Choosing moments to bound the energy of a C₂₂H₁₆ hydrocarbon with four hexagons in the extended Hubbard model

The molecule is C₂₂H₁₆, with the SMILES C=Cc1cc(-c2ccccc2)c2c(ccc3ccccc32)c1. Its 22 carbons, numbered in that order, have one π orbital each, and the 25 bonds are 1–2–…–11, 12–13–…–21, 3–22, 5–12, 6–11, 12–21, 13–22 and 16–21. The Hamiltonian is H = −t Σ hᵢⱼ + U Σ nᵢ↑nᵢ↓ + V Σ (nᵢ − 1)(nⱼ − 1), where hᵢⱼ = Σσ (c†ᵢσ cⱼσ + h.c.) hops along a bond. Here t = 1, U = 4 and V = 1 on the bonds, so energies are in units of t.

E₀ is the lowest energy of this finite lattice model with 22 π electrons. Which of 10 families of constraints raise a lower bound on it most cheaply?

Bounds are rounded outwards (lower ones down, upper ones up). Unless stated otherwise, gaps and percentages come from the printed numbers.

The Hückel levels are ±2.510, ±2.157, ±1.990, ±1.618, ±1.530, ±1.249, ±1.099, ±1, ±0.831, ±0.618 and ±0.532, so 22 free electrons close a shell below a gap of 1.064, at a total of −30.27. With the interaction, the best determinant found, which breaks spin symmetry with |n↑ − n↓| up to 0.78, gives E₀ ≤ −14.237, and a matrix-product state of bond dimension 200 gives E₀ ≤ −16.724. Their difference, 2.487, serves as the correlation energy.

A ground state makes the matrix ⟨A†B⟩ positive semidefinite for A, B in any list of operators, and has ⟨A†(Σnᵢ − 22)⟩ = 0, so the least ⟨H⟩ under these conditions is a lower bound. The first list has 1, cᵢσ, nᵢ, nᵢ↑nᵢ↓, cᵢ↑cᵢ↓, the spins Sᵢ and their adjoints. Averaging over spin rotations, particle–hole conjugation and the symmetry (7↔11, 8↔10) leaves 893 unknown moments, and the bound is −30.270, which up to rounding is no better than dropping the interaction. No state has the optimal moments found. They make atom 2 empty, single and double with probabilities p₀ = 0.000, p₁ = 1.000 and p₂ = 0.000, for which Cauchy–Schwarz limits √(⟨h₁₂⟩² + ⟨h₂₃⟩²) to √(8p₁)(√p₀ + √p₂) = 0.00, yet they have √(1.821² + 0.813²) = 1.99.

At atom 3 the equations of motion are
  [c₃↑, H] = −c₂↑ − c₄↑ − c₂₂↑ + 4n₃↓c₃↑ + φc₃↑,
  [n₃↓c₃↑, H] = 4n₃↓c₃↑ + φn₃↓c₃↑ − (n₃↓c₂↑ − S⁻₃c₂↓ + c†₂↓c₃↑c₃↓) − (n₃↓c₄↑ − S⁻₃c₄↓ + c†₄↓c₃↑c₃↓) − (n₃↓c₂₂↑ − S⁻₃c₂₂↓ + c†₂₂↓c₃↑c₃↓),
where φ = (n₂ − 1) + (n₄ − 1) + (n₂₂ − 1) is the potential of the other atoms.
They suggest some of these 10 candidates, each taken together with adjoints, spin-rotated images and i ↔ j:
- Hubbard operators: nᵢ↓cᵢ↑ on the 22 atoms
- hops: Σσ c†ᵢσ cⱼσ on the 25 bonds
- spin-flip hops: c†ᵢ↑cⱼ↓ on the 25 bonds
- spin-dressed electrons: Sᶻᵢcⱼ↑ + S⁻ᵢcⱼ↓ on the 25 bonds
- charge-dressed electrons: nᵢcⱼ↑ on the 25 bonds
- pair-dressed holes: c†ⱼ↓cᵢ↑cᵢ↓ on the 25 bonds
- assisted hops: Σσ (nᵢ,−σ − ½)c†ᵢσ cⱼσ on the 25 bonds
- two-site density matrices: ρ ⪰ 0 on the 25 bonds
- three-site density matrices: ρ ⪰ 0 on the 35 connected triples
- stationarity conditions: ⟨[H, A†B]⟩ = 0, true of any eigenstate, for A and B of the form cᵢ↑ or nᵢ↓cᵢ↑

Each round tries every candidate left. The table gives the share of the remaining gap that it closes, and in brackets the moments that it adds. Of those that close at least 2% and a third of the round's largest share, the best per added moment is kept. A row ends when its family is kept, and too large means over 3500 moments. Nothing tried in round 4 reaches 2%, so we stop there. Figures for sets whose bounds aren't printed use unrounded values.

candidate | round 1 | round 2 | round 3 | round 4
Hubbard operators | 56% (283)
hops | 44% (876) | 33% (876) | 0% (876) | too large
spin-flip hops | 2% (474) | 0% (474) | 0% (474) | too large
spin-dressed electrons | 0% (865) | 6% (1245) | too large | too large
charge-dressed electrons | 48% (865) | 72% (1245)
pair-dressed holes | 29% (813) | 1% (1215) | too large | too large
assisted hops | too large | too large | too large | too large
two-site density matrices | 20% (22) | 4% (0) | <0.1% (0) | 0% (0)
three-site density matrices | 64% (1148) | 50% (1064) | 12% (908)
stationarity conditions | 0% (382) | 0% (382) | 0.2% (280) | too large

round | added | moments | largest block | seconds for the kept set | E₀ ≥ | gap/correlation energy
1 | Hubbard operators | 1176 | 40 | 0.8 | −22.691 | 240%
2 | charge-dressed electrons | 2421 | 84 | 5.1 | −18.393 | 67%
3 | three-site density matrices | 3329 | 84 | 21 | −18.196 | 59%

The spin-dressed electrons work together with the Hubbard operators: they raise the bound by under 0.001 in round 1, but by 0.353 in round 2. Once the charge-dressed electrons are in, the gain from three-site density matrices falls from 2.960 to 0.197. Leaving one family out of the final set multiplies its gap by 2.6 (Hubbard operators), 2.0 (charge-dressed electrons) and 1.13 (three-site density matrices).

Here are some uncertified moments of the optima found, beside the symmetry-averaged trial state's. Spin correlations are left out where the energy needn't fix them yet.

moment | round 1 | round 2 | round 3 | trial state
⟨n₁↑n₁↓⟩ | 0.104 | 0.085 | 0.092 | 0.102
⟨n₂↑n₂↓⟩ | 0.141 | 0.123 | 0.129 | 0.124
⟨n₃↑n₃↓⟩ | 0.184 | 0.147 | 0.145 | 0.160
⟨n₄↑n₄↓⟩ | 0.153 | 0.114 | 0.120 | 0.142
⟨n₅↑n₅↓⟩ | 0.191 | 0.144 | 0.144 | 0.159
⟨n₆↑n₆↓⟩ | 0.187 | 0.147 | 0.153 | 0.159
⟨n₇↑n₇↓⟩ | 0.155 | 0.121 | 0.127 | 0.143
⟨h₁₂⟩ | 1.520 | 1.409 | 1.421 | 1.512
⟨h₂₃⟩ | 0.884 | 0.832 | 0.810 | 0.648
⟨h₃₄⟩ | 1.107 | 1.020 | 1.046 | 1.029
⟨h₃,₂₂⟩ | 1.169 | 1.054 | 1.075 | 1.158
⟨h₄₅⟩ | 1.222 | 1.092 | 1.089 | 1.188
⟨h₅₆⟩ | 0.818 | 0.797 | 0.796 | 0.624
⟨h₅,₁₂⟩ | 1.036 | 0.933 | 0.939 | 0.963
⟨S₁·S₂⟩ | – | – | −0.493 | −0.529
⟨S₂·S₃⟩ | – | – | −0.167 | −0.099
⟨S₃·S₄⟩ | – | – | −0.316 | −0.227
⟨S₃·S₂₂⟩ | – | – | −0.321 | −0.286
⟨S₄·S₅⟩ | – | – | −0.345 | −0.296
⟨S₅·S₆⟩ | – | – | −0.195 | −0.079

With the multipliers checked in interval arithmetic, the families kept give −18.196 ≤ E₀ ≤ −16.724. For other values of V, here is the bracket with the first list and Hubbard operators, and the share of it that one more family closes. Families that would need 1800 moments or more in the original model are left out.

V | 0 | 0.5 | 2 | 4
E₀ ≤ | −14.201 | −15.338 | −21.365 | −60.877
E₀ ≥ | −16.292 | −19.062 | −33.780 | −70.297
spin-flip hops | 0% | 0% | 0% | 0%
two-site density matrices | 0% | 4% | 3% | 4%
stationarity conditions | 0% | 0% | 0% | 0%